A semiclassical series with a proved remainder for a deep well on the line

(a) A particle on the line has H = −d²/dx² + V with V = g²F² and F = x⁵ + x³ + x (ħ²/2m = 1). E₀ is its lowest energy. Enclose E₀ for every g > 0.
(b) As in (a), with F = x⁵ + x³ + 3x.
(c) As in (a), with F = x⁵ + x³ + 4x.

Bounds are rounded outwards (lower ones down, upper ones up). Percentage gaps come from the rounded numbers as printed.

(a) The ground state has no node, so work among even states. By symmetry all formulas are written for x > 0.

If exp(−∫W) decays, E₀ lies between the extremes of the local energy U = V + W′ − W². With W = gF + W₁, U = g(F′ − 2FW₁) + A, where A = W₁′ − W₁². F grows while the corrections stay bounded, so the decay is assured.

Here F′ = 5x⁴ + 3x² + 1, which is 1 where F = 0. W₁ = x(5x² + 3)/(2(x² + x + 1)(x² − x + 1)) makes the bracket equal to that everywhere, and A = −(35x⁶ + 38x⁴ − 15x² − 6)/(4(x² + x + 1)²(x² − x + 1)²). Now
  (x² − x + 1)²(x² + x + 1)²(A + 13/6) = 13x⁸/6 − 53x⁶/12 − 3x⁴ + 97x²/12 + 11/3 = x²(x² − 5/3)²(13x²/6 + 101/36) + x⁴/3 + 47x²/162 + 11/3 ≥ 0
  (x² − x + 1)²(x² + x + 1)²(13/8 − A) = 13x⁸/8 + 12x⁶ + 115x⁴/8 − x²/2 + 1/8 = (1/2)(x² − 1/2)² + 13x⁸/8 + 12x⁶ + 111x⁴/8 ≥ 0
so g − 13/6 ≤ E₀ ≤ g + 13/8.

At three couplings, the last bounds on E₀ and their gap as a share of the energy itself are
g | lower | upper | numerical (uncertified) | gap
8 | 5.83 | 9.63 | 9.46 | 40%
32 | 29.8 | 33.7 | 33.5 | 12%
128 | 125.8 | 129.7 | 129.5 | 3.0%

(b) Here F′ = 5x⁴ + 3x² + 3, which is 3 where F = 0. W₁ = x(5x² + 3)/(2(x⁴ + x² + 3)) makes the bracket equal to that everywhere, and A = −(35x⁶ + 38x⁴ − 75x² − 18)/(4(x⁴ + x² + 3)²). Now
  (x⁴ + x² + 3)²(A + 5/4) = 5x⁸/4 − 25x⁶/4 − 3x⁴/4 + 105x²/4 + 63/4 = (x² − 7/2)²(5x⁴/4 + 5x²/2 + 9/7) + 17x⁴/112 + 37x²/8 ≥ 0
  (x⁴ + x² + 3)²(7/8 − A) = 7x⁸/8 + 21x⁶/2 + 125x⁴/8 − 27x²/2 + 27/8 = (27/2)(x² − 1/2)² + 7x⁸/8 + 21x⁶/2 + 17x⁴/8 ≥ 0
so 3g − 5/4 ≤ E₀ ≤ 3g + 7/8.

At three couplings, the last bounds on E₀ and their gap as a share of the energy itself are
g | lower | upper | numerical (uncertified) | gap
2 | 4.75 | 6.88 | 6.59 | 32%
8 | 22.75 | 24.88 | 24.53 | 8.7%
32 | 94.75 | 96.88 | 96.51 | 2.2%

(c) Here F′ = 5x⁴ + 3x² + 4, which is 4 where F = 0. W₁ = x(5x² + 3)/(2(x⁴ + x² + 4)) makes the bracket equal to that everywhere, and A = −(35x⁶ + 38x⁴ − 105x² − 24)/(4(x⁴ + x² + 4)²). Now
  (x⁴ + x² + 4)²(A + 9/8) = 9x⁸/8 − 13x⁶/2 + 5x⁴/8 + 141x²/4 + 24 = (x² − 4)²(9x⁴/8 + 5x²/2 + 3/2) + 9x⁴/8 + 29x²/4 ≥ 0
  (x⁴ + x² + 4)²(3/4 − A) = 3x⁸/4 + 41x⁶/4 + 65x⁴/4 − 81x²/4 + 6 = (x² − 1/2)²(3x⁴/4 + 11x² + 24) + 49x⁴/16 + x² ≥ 0
so 4g − 9/8 ≤ E₀ ≤ 4g + 3/4.

At three couplings, the last bounds on E₀ and their gap as a share of the energy itself are
g | lower | upper | numerical (uncertified) | gap
1 | 2.87 | 4.75 | 4.48 | 42%
4 | 14.87 | 16.75 | 16.41 | 11%
16 | 62.87 | 64.75 | 64.39 | 2.9%